Testing the harmonic approximation for a quadratic-plus-quartic potential in two dimensions

(a) A particle in two dimensions has H = −∇² + V with V = 2r⁴ + r²/4 (ħ²/2m = 1). E₀ is its lowest energy with angular momentum ℓ = 3. Let C be the estimate of E₀ from the harmonic approximation at the minimum of V. Prove or refute the claim E₀ ≥ C.
(b) As in (a), with V = 2r⁴ + 2r².
(c) As in (a), with V = 2r⁴ + 4r².

Bounds are rounded outwards (lower ones down, upper ones up), and in the proof C is rounded towards E₀. Gaps and percentages come from the rounded numbers as printed.

(a) Writing ψ = r³e^(3iθ)f(r) makes f a radial function in 8 dimensions, with ∇²f = f″ + 7f′/r and weight r⁷.

V is least at r = 0, where V ≈ (1/4)r², an 8-dimensional oscillator. So C = 8(1/2) = 4.

For real W(r), integrating ‖f′ + Wf‖² by parts gives H = A†A + U, with A = d/dr + W and U = V + div W − W², where div W = W′ + 7W/r (it is enough to treat f that vanish near r = 0). As A†A ≥ 0, E₀ ≥ inf U, and a number lies under U if the difference can be written with no negative term. With W = ar, U = 2r⁴ + (1/4 − a²)r² + 8a, and inf U is largest near a = 2.55. For W = 5r/2,
  div W = 20 and W² = 25r²/4
  U = 2r⁴ − 6r² + 20
  U − 31/2 = 2r⁴ − 6r² + 9/2 = 2(r² − 3/2)² ≥ 0
so E₀ ≥ 31/2 = 15.5. That exceeds C, so the claim is true here.

Upper bound. The mean energy of any trial state is at least E₀. The state f = e^(−ar²/2) has ⟨rⁿ⁺²⟩/⟨rⁿ⟩ = (n + 8)/(2a), and kinetic energy 4a. So ⟨H⟩ = 4a + 40/a² + 1/a, which has a minimum near a = 2.75, and a = 8/3 gives E₀ ≤ 32/3 + 45/8 + 3/8 = 50/3 < 16.667.

A more flexible state does better. Take f = (1 + r²)φ with φ = e^(−7r²/4), so that f′/φ = −7r³/2 − 3r/2. Averaging over the normalized φ², ⟨rⁿ⁺²⟩/⟨rⁿ⟩ = (n + 8)/7, so ⟨r²⟩ = 8/7, ⟨r⁴⟩ = 80/49, ⟨r⁶⟩ = 960/343 and ⟨r⁸⟩ = 1920/343. Then
  norm = ⟨r⁴ + 2r² + 1⟩ = 80/49 + 16/7 + 1 = 241/49
  kinetic = ⟨49r⁶/4 + 21r⁴/2 + 9r²/4⟩ = 240/7 + 120/7 + 18/7 = 54
  potential = ⟨2r⁸ + 17r⁶/4 + 5r⁴/2 + r²/4⟩ = 3840/343 + 4080/343 + 200/49 + 2/7 = 9418/343
and E₀ ≤ (54 + 9418/343)/(241/49) = 27940/1687 < 16.562.

So 15.500 ≤ E₀ ≤ 16.562, a gap of 6.4% of the height above the bottom of the well. Numerically (uncertified) E₀ ≈ 16.5528. On the same scale the lower bound misses it by 6.4%, and the upper bounds 16.667 and 16.562 by 0.69% and 0.056%. C = 4 lies below the numerical E₀ by 76% of that scale.

(b) V is least at r = 0, where V ≈ 2r², an 8-dimensional oscillator. So C = 8√2 < 11.314.

With W = ar, U = 2r⁴ + (2 − a²)r² + 8a, and inf U is largest near a = 2.78. For W = 3r,
  div W = 24 and W² = 9r²
  U = 2r⁴ − 7r² + 24
  U − 143/8 = 2r⁴ − 7r² + 49/8 = 2(r² − 7/4)² ≥ 0
so E₀ ≥ 143/8 = 17.875. That exceeds C, so the claim is true here.

Upper bound. The state f = e^(−ar²/2) has ⟨rⁿ⁺²⟩/⟨rⁿ⟩ = (n + 8)/(2a), and kinetic energy 4a. So ⟨H⟩ = 4a + 40/a² + 8/a, which has a minimum near a = 2.96, and a = 3 gives E₀ ≤ 12 + 40/9 + 8/3 = 172/9 < 19.112.

A more flexible state does better. Take f = (1 + 5r²/4)φ with φ = e^(−15r²/8), so that f′/φ = −75r³/16 − 5r/4. Averaging over the normalized φ², ⟨rⁿ⁺²⟩/⟨rⁿ⟩ = 2(n + 8)/15, so ⟨r²⟩ = 16/15, ⟨r⁴⟩ = 64/45, ⟨r⁶⟩ = 512/225 and ⟨r⁸⟩ = 14336/3375. Then
  norm = ⟨25r⁴/16 + 5r²/2 + 1⟩ = 20/9 + 8/3 + 1 = 53/9
  kinetic = ⟨5625r⁶/256 + 375r⁴/32 + 25r²/16⟩ = 50 + 50/3 + 5/3 = 205/3
  potential = ⟨25r⁸/8 + 65r⁶/8 + 7r⁴ + 2r²⟩ = 1792/135 + 832/45 + 448/45 + 32/15 = 1184/27
and E₀ ≤ (205/3 + 1184/27)/(53/9) = 3029/159 < 19.051.

So 17.875 ≤ E₀ ≤ 19.051, a gap of 6.2% of the height above the bottom of the well. Numerically (uncertified) E₀ ≈ 19.0368. On the same scale the lower bound misses it by 6.1%, and the upper bounds 19.112 and 19.051 by 0.40% and 0.075%. C ≈ 11.3137 lies below the numerical E₀ by 41% of that scale.

(c) V is least at r = 0, where V ≈ 4r², an 8-dimensional oscillator. So C = 8·2 = 16.

With W = ar, U = 2r⁴ + (4 − a²)r² + 8a, and inf U is largest near a = 3.04. For W = 3r,
  div W = 24 and W² = 9r²
  U = 2r⁴ − 5r² + 24
  U − 167/8 = 2r⁴ − 5r² + 25/8 = 2(r² − 5/4)² ≥ 0
so E₀ ≥ 167/8 = 20.875. That exceeds C, so the claim is true here.

Upper bound. The state f = e^(−ar²/2) has ⟨rⁿ⁺²⟩/⟨rⁿ⟩ = (n + 8)/(2a), and kinetic energy 4a. So ⟨H⟩ = 4a + 40/a² + 16/a, which has a minimum near a = 3.20, and a = 13/4 gives E₀ ≤ 13 + 640/169 + 64/13 = 3669/169 < 21.711.

A more flexible state does better. Take f = (1 + r²)φ with φ = e^(−2r²), so that f′/φ = −4r³ − 2r. Averaging over the normalized φ², ⟨rⁿ⁺²⟩/⟨rⁿ⟩ = (n + 8)/8, so ⟨r²⟩ = 1, ⟨r⁴⟩ = 5/4, ⟨r⁶⟩ = 15/8 and ⟨r⁸⟩ = 105/32. Then
  norm = ⟨r⁴ + 2r² + 1⟩ = 5/4 + 2 + 1 = 17/4
  kinetic = ⟨16r⁶ + 16r⁴ + 4r²⟩ = 30 + 20 + 4 = 54
  potential = ⟨2r⁸ + 8r⁶ + 10r⁴ + 4r²⟩ = 105/16 + 15 + 25/2 + 4 = 609/16
and E₀ ≤ (54 + 609/16)/(17/4) = 1473/68 < 21.662.

So 20.875 ≤ E₀ ≤ 21.662, a gap of 3.6% of the height above the bottom of the well. Numerically (uncertified) E₀ ≈ 21.6565. On the same scale the lower bound misses it by 3.6%, and the upper bounds 21.711 and 21.662 by 0.25% and 0.025%. C = 16 lies below the numerical E₀ by 26% of that scale.